A sum of squares for a Heisenberg magnet on a graph of five sites and five bonds

Site i has spin sᵢ and spin vector Sᵢ (ħ = 1). Enclose the lowest eigenvalue E₀ of
  (a) H = 2S₁·S₂ + 3S₁·S₃ + 2S₂·S₃ + 4S₃·S₄ + 4S₄·S₅, with all spins 1/2
  (b) H = S₁·S₂ + 2S₁·S₃ + 2S₂·S₃ + 3S₃·S₄ + 3S₄·S₅, with all spins 1/2

Bounds are rounded outwards (lower ones down, upper ones up). Percentages come from the rounded numbers as printed.

(a) The aim is to write the energy as a constant plus squares A†A, whose means cannot be negative. Write [i j] for 4Sᵢ·Sⱼ. For spins ½, [i j]² = 3 − 2[i j] and [i j][j k] + [j k][i j] = 2[i k]. Let K = 4H = 2[1 2] + 3[1 3] + 2[2 3] + 4[3 4] + 4[4 5], and take
  A₁ = [1 2] − [1 4] − [3 4]
    A₁² = 9 − 2[1 2] − 2[2 4] − 2[1 2][3 4] − 2[1 4] + 2[1 3] − 2[3 4]
  A₂ = 8 + 4[3 4] + 8[3 5] + 3[4 5]
    A₂² = 331 + 80[3 4] + 24[3 5] + 94[4 5]
  A₃ = 11 + 2[1 2] + 4[1 3] + 2[2 3] + [3 4]
    A₃² = 196 + 52[1 2] + 64[1 3] + 52[2 3] + 20[3 4] + 4[1 2][3 4] + 8[1 4] + 4[2 4]
Let W = 2A₁² + A₂² + A₃², and compare it with the energy term by term:
operator | coefficient in W | in 24K
[1 2] | 2·(−2) + 52 = 48 | 48
[1 3] | 2·2 + 64 = 68 | 72
[2 3] | 52 | 48
[3 4] | 2·(−2) + 80 + 20 = 96 | 96
[4 5] | 94 | 96
[2 4] | 2·(−2) + 4 = 0 | 0
[1 2][3 4] | 2·(−2) + 4 = 0 | 0
[1 4] | 2·(−2) + 8 = 4 | 0
[3 5] | 24 | 0
1 | 2·9 + 331 + 196 = 545 | 0
So 24K = W − 545 + 4[1 3] − 4[2 3] + 2[4 5] − 4[1 4] − 24[3 5]. As ⟨W⟩ ≥ 0 and each bracket is −3 or 1, 4E₀ ≥ (−545 − 12 − 4 − 6 − 4 − 24)/24 = −595/24 ≥ −24.7917.

For an upper bound, take 2a − b, where a = (1,3)(4,5), b = (1,5)(3,4) are products of singlets (↑↓ − ↓↑)/√2, with the free spin up. Between two of them, Sᵢ·Sⱼ is −3/4 or 3/4 times the overlap if their bonds link i to j in an odd or even number of steps, and otherwise 0. So
  ⟨a|H|a⟩ = (3/4)(−3 − 4) = −21/4
  ⟨a|b⟩ = −1/2, ⟨a|H|b⟩ = (−3/8)(−3 − 4 − 4) = 33/8
  ⟨b|H|b⟩ = (3/4)(−4) = −3
and ⟨H⟩ = [4·(−21/4) − 4·(33/8) − 3]/[4 − 4·(−1/2) + 1] = −81/14 ≤ −5.7857.

Hence −6.1980 ≤ E₀ ≤ −5.7857, a gap of 7.1% of the trial energy's depth below the spectrum's mean (at 0). Numerically (uncertified) E₀ ≈ −5.8563, so the lower bound has 83% of the slack.

(b) H is unchanged by the site permutation (1 2). Average the ground state over the group that this generates, and write ≃ between operators that then have equal means. Let K = 4H ≃ [1 2] + 4[1 3] + 3[3 4] + 3[4 5], and take
  A₁ = 25 − [1 2] − [1 4] + 4[3 4] + 6[4 5]
    A₁² = 787 − 52[1 2] − 52[1 4] + 168[3 4] + 228[4 5] + 2[2 4] − 8[1 2][3 4] − 12[1 2][4 5] − 8[1 3] − 12[1 5] + 48[3 5] ≃ 787 − 52[1 2] − 50[1 4] + 168[3 4] + 228[4 5] − 8[1 2][3 4] − 12[1 2][4 5] − 8[1 3] − 12[1 5] + 48[3 5]
  A₂ = 5 + 2[1 2] + [1 5] + 2[2 5] + [3 5] + 2[4 5]
    A₂² = 67 + 16[1 2] + 16[1 5] + 16[2 5] + 8[3 5] + 12[4 5] + 4[1 2][3 5] + 8[1 2][4 5] + 2[1 3] + 4[1 4] + 4[2 3] + 8[2 4] + 4[3 4] ≃ 67 + 16[1 2] + 32[1 5] + 8[3 5] + 12[4 5] + 4[1 2][3 5] + 8[1 2][4 5] + 6[1 3] + 12[1 4] + 4[3 4]
  A₃ = 19 + 2[1 2] + 5[1 3] + 5[2 3] + 2[3 4] − [3 5]
    A₃² = 538 + 118[1 2] + 160[1 3] + 160[2 3] + 68[3 4] − 40[3 5] + 8[1 2][3 4] − 4[1 2][3 5] + 20[1 4] − 10[1 5] + 20[2 4] − 10[2 5] − 4[4 5] ≃ 538 + 118[1 2] + 320[1 3] + 68[3 4] − 40[3 5] + 8[1 2][3 4] − 4[1 2][3 5] + 40[1 4] − 20[1 5] − 4[4 5]
Let W = A₁² + A₂² + A₃²:
operator | in W | in 80K
[1 2] | −52 + 16 + 118 = 82 | 80
[1 3] | −8 + 6 + 320 = 318 | 320
[3 4] | 168 + 4 + 68 = 240 | 240
[4 5] | 228 + 12 − 4 = 236 | 240
[1 4] | −50 + 12 + 40 = 2 | 0
[1 2][3 4] | −8 + 8 = 0 | 0
[1 2][4 5] | −12 + 8 = −4 | 0
[1 5] | −12 + 32 − 20 = 0 | 0
[3 5] | 48 + 8 − 40 = 16 | 0
[1 2][3 5] | 4 − 4 = 0 | 0
1 | 787 + 67 + 538 = 1392 | 0
So 80K ≃ W − 1392 − 2[1 2] + 2[1 3] + 4[4 5] − 2[1 4] + 4[1 2][4 5] − 16[3 5]. Thus 4E₀ ≥ (−1392 − 2 − 6 − 12 − 2 − 12 − 16)/80 = −18.025.

For an upper bound, take 5a − 3b + 4c, where a = (1,3)(4,5), b = (1,5)(3,4), c = (2,3)(4,5). So
  ⟨a|H|a⟩ = (3/4)(−2 − 3) = −15/4
  ⟨a|b⟩ = −1/2, ⟨a|H|b⟩ = (−3/8)(−2 − 3 − 3) = 3
  ⟨a|c⟩ = 1/2, ⟨a|H|c⟩ = (3/8)(1 − 2 − 2 − 3) = −9/4
  ⟨b|H|b⟩ = (3/4)(−3) = −9/4
  ⟨b|c⟩ = −1/4, ⟨b|H|c⟩ = (−3/16)(1 − 2 − 2 − 3 − 3) = 27/16
  ⟨c|H|c⟩ = (3/4)(−2 − 3) = −15/4
and ⟨H⟩ = [25·(−15/4) − 30·3 + 40·(−9/4) + 9·(−9/4) − 24·(27/16) + 16·(−15/4)]/[25 − 30·(−1/2) + 40·(1/2) + 9 − 24·(−1/4) + 16] = −789/182 ≤ −4.3351.

Hence −4.5063 ≤ E₀ ≤ −4.3351, a gap of 3.9% of the trial energy's depth below the spectrum's mean (at 0). Numerically E₀ ≈ −4.3875, so the lower bound has 69% of the slack.